A local energy with a node for a particle on the 4-sphere

(a) A particle on the unit 4-sphere has H = −∇² + V with V = cos²θ + 2 cos³θ (ħ²/2m = 1), where θ is the angle from a pole. E₀ < E₁ < … are its levels among functions of θ alone. Bound the excited level E₁.
(b) As in (a), with V = 2 cos²θ + 2 cos³θ.

Bounds are rounded outwards (lower ones down, upper ones up). Gaps and percentages come from the rounded numbers as printed.

(a) Here ∇²ψ = ψ″ + 3ψ′ cot θ, with weight sin³θ. With c = cos θ ∈ [−1, 1], V = 2c³ + c².

Let ξ = P exp(−∫W dθ) have one node in 0 < θ < π. States that vanish at ξ's node form a subspace of codimension one, on which Barta's argument works on each side, so E₁ ≥ inf U with U = Hξ/ξ = V + div W − W² + (2WP′ − ∇²P)/P and div W = W′ + 3W cot θ. W is chosen to cancel the pole, and primes mean d/dθ.

Take P = c + 1/15 and W = −(15/112) sin θ. Then
  2WP′ − ∇²P = −15c²/56 + 4c + 15/56 = (225/56 − 15c/56)(c + 1/15)
  V + div W − W² = 2c³ + 12769c²/12544 − 15c/28 − 225/12544
  U = 2c³ + 12769c²/12544 − 45c/56 + 50175/12544
  U − 107/28 = (c + 1)[2(c − 1/4)² + (225c/12544 + 671/12544)] ≥ 0
so E₁ ≥ 107/28 > 3.82.

Upper bound. The eigenvalues of H on any two-dimensional subspace, its Ritz values, lie above E₀ and E₁ in turn. Take φ = 1 and the orthogonal χ = c. Matrix elements are taken as (g, Hh) = ∫(g′h′ + Vgh). Averaging over the normalized measure, ⟨cⁿ⁺²⟩/⟨cⁿ⟩ = (n + 1)/(n + 5) and odd moments vanish, so ⟨c²⟩ = 1/5 and ⟨c⁴⟩ = 3/35. Then
  (φ, Hφ) = ⟨2c³ + c²⟩ = 1/5
  (φ, Hχ) = ⟨2c⁴ + c³⟩ = 6/35
  (χ, Hχ) = ⟨2c⁵ + c⁴ − c² + 1⟩ = 3/35 − 1/5 + 1 = 31/35
  ‖χ‖² = ⟨c²⟩ = 1/5
The Ritz values solve (E − 1/5)(E − 31/7) = 36/245, so E₀ ≤ 81/35 − √((74/35)² + 36/245) < 0.17 and E₁ ≤ 81/35 + √((74/35)² + 36/245) < 4.47.

So 3.82 ≤ E₁ ≤ 4.47, a gap of 15% of the spacing E₁ − E₀ (4.23). Numerically (uncertified) E₁ ≈ 4.389. On the same scale the lower bound misses it by 13%, and the upper by 1.9%.

(b) With c = cos θ ∈ [−1, 1], V = 2c³ + 2c².

Take P = c and W = 0. Then
  2WP′ − ∇²P = 4c
  V + div W − W² = 2c³ + 2c²
  U = 2c³ + 2c² + 4
  U − 4 = 2c³ + 2c² = 2c²(c + 1) ≥ 0
so E₁ ≥ 4.

Upper bound. Take φ = 1 and the orthogonal χ = c. Averaging over the normalized measure, ⟨cⁿ⁺²⟩/⟨cⁿ⟩ = (n + 1)/(n + 5) and odd moments vanish, so ⟨c²⟩ = 1/5 and ⟨c⁴⟩ = 3/35. Then
  (φ, Hφ) = ⟨2c³ + 2c²⟩ = 2/5
  (φ, Hχ) = ⟨2c⁴ + 2c³⟩ = 6/35
  (χ, Hχ) = ⟨2c⁵ + 2c⁴ − c² + 1⟩ = 6/35 − 1/5 + 1 = 34/35
  ‖χ‖² = ⟨c²⟩ = 1/5
The Ritz values solve (E − 2/5)(E − 34/7) = 36/245, so E₀ ≤ 92/35 − √((78/35)² + 36/245) = 92/35 − 6√174/35 < 0.37 and E₁ ≤ 92/35 + √((78/35)² + 36/245) = 92/35 + 6√174/35 < 4.89.

So 4.00 ≤ E₁ ≤ 4.89, a gap of 20% of the spacing E₁ − E₀ (4.45). Numerically (uncertified) E₁ ≈ 4.804. On the same scale the lower bound misses it by 18%, and the upper by 1.9%.